A Peierls distortion of the Hubbard model on the Lieb lattice at n = 1

Spin-½ electrons move on an infinite two-dimensional lattice with sites A, B, C, D, E and F in each cell. Each cell's bonds, with the far end's cell offset in brackets, are A–B, A–C, B–D, D–E, D–F, F–A(1,0), D–C(0,1), E–A(1,1). Coordination numbers are 4 for A and D, and 2 for B, C, E and F.

  H = −Σ_bonds t T_ij + Σ_sites (U/2) q_i²,

with T_ij = Σ_σ (c†_iσ c_jσ + h.c.) and q_i = n_i − 1. Here t = 1 and U = 8. There is n = 1 electron per site, and e is the ground-state energy per site. A static distortion multiplies t by 1 + u on A–B, D–F, D–C(0,1) and E–A(1,1), and by 1 − u on A–C, B–D, D–E and F–A(1,0), at an elastic cost Ku² per site, with |u| ≤ 1. For which K does the minimum of Φ = e(u) + Ku² provably lie at u ≠ 0, and where?

Bounds on e, Φ and |u| are rounded outwards (lower ones down, upper ones up), and the limits on K down. Gaps come from the printed numbers.

Lower bounds come from Anderson's argument. In a symmetry-averaged state equivalent terms have equal means, so one cell of H has the same mean as any cluster operator h with the same total coefficient for each type of term. That mean is at least the lowest level of h over all particle numbers. The equivalent sites are A ~ D and B ~ C ~ E ~ F. At u ≠ 0 only the symmetries that keep the distortion count, so some types split. The coefficients are optimized on the sites B00 D00 F00 C01, and then on A00 B00 D00 E00 F00 A01 C01 A11, there with T_ij and S_i·S_j allowed on further pairs (S_i the spin at i), in 19 s a point. Sites are named by position, so B10 is site B of cell (1,0). Upper bounds are from mean-field states or strips in matrix-product states of bond dimension up to 64. The gap between the two is given relative to the energy 0.352 that the undistorted trial state gains over uncorrelated sites, filled at random so as to minimize just the on-site terms. These have energy 0.

At u = 0, with sites numbered from 1 as listed, the coefficients on four sites round to
  h = −8(T_12 + T_23 + T_24)/3 + 8 q_2² + 16(q_1² + q_3² + q_4²)/3.
With 0, 1, 2, … electrons the lowest levels are about 24.00, 12.53, 4.52, −0.05, −3.762, −0.05, 4.52, 12.53, 24.00. The proved minimum gives e ≥ −3.7617/6 ≥ −0.627.

At u = 0.5, the coefficients on four sites round to
  h = −6(T_23 + T_24)/2 − 2 T_12 + 8 q_2² + 1.36 q_1² + 14.64(q_3² + q_4²)/2.
The levels are about 24.00, 11.88, 2.83, −2.36, −3.789, −2.36, 2.83, 11.88, 24.00. The proved minimum gives e ≥ −3.7888/6 ≥ −0.632.

The table's other lower bounds, including all those on 8 sites, come from separate certificates that are not shown. Unless stated otherwise, what follows uses the better lower bound in each row.
u | lower bound, 4 sites | lower bound, 8 sites | upper bound | gap
0 | −0.627 | −0.409 | −0.352 | 16%
0.1 | −0.637 | −0.417 | – | –
0.2 | −0.631 | −0.434 | −0.380 | 15%
0.3 | −0.628 | −0.460 | −0.411 | 14%
0.4 | −0.628 | −0.494 | −0.450 | 13%
0.5 | −0.632 | −0.536 | −0.494 | 12%
0.6 | −0.640 | −0.583 | −0.543 | 11%
0.8 | −0.706 | −0.694 | −0.653 | 12%
1 | −0.825 | −0.825 | – | –

The lattice distorts if some trial state has Φ below the lower bound at u = 0:
  u = 0.2: −0.380 is too high
  u = 0.3: (−0.409 + 0.411)/0.3² proves it for K < 0.022
  u = 0.4: (−0.409 + 0.450)/0.4² proves it for K < 0.256
  u = 0.5: (−0.409 + 0.494)/0.5² proves it for K < 0.340
  u = 0.6: (−0.409 + 0.543)/0.6² proves it for K < 0.372
  u = 0.8: (−0.409 + 0.653)/0.8² proves it for K < 0.381
So u ≠ 0 for every K < 0.381. The bound from four sites would reach K < 0.040. If the trial energy at u = 0 were exact, the limit would be 0.700.

A symmetry reverses u, and e is concave in u since H is linear in it. So between grid points e lies above the chords of the lower bounds. At K = 0.31 the best trial state has Φ ≤ −0.653 + 0.31 × 0.8² ≤ −0.454.
range of u | slope of the chord | Φ is at least | verdict
0 to 0.1 | −0.08 | −0.414 | excluded
0.1 to 0.2 | −0.17 | −0.422 | excluded
0.2 to 0.3 | −0.26 | −0.433 | excluded
0.3 to 0.4 | −0.34 | −0.445 | excluded
0.4 to 0.5 | −0.42 | −0.459 | possible
0.5 to 0.6 | −0.47 | −0.472 | possible
0.6 to 0.8 | −0.555 | −0.496 | possible
0.8 to 1 | −0.655 | −0.515 | possible
Solving for the crossings, and rounding outwards, leaves 0.46 ≤ |u| ≤ 1.

At K = 0.21, u = 0.8 gives Φ ≤ −0.518, which leaves 0.63 ≤ |u| ≤ 1. At K = 0.6, u = 0.3 gives Φ ≤ −0.357, which leaves |u| ≤ 0.66. At K = 2, u = 0 gives Φ ≤ −0.352, which leaves |u| ≤ 0.21.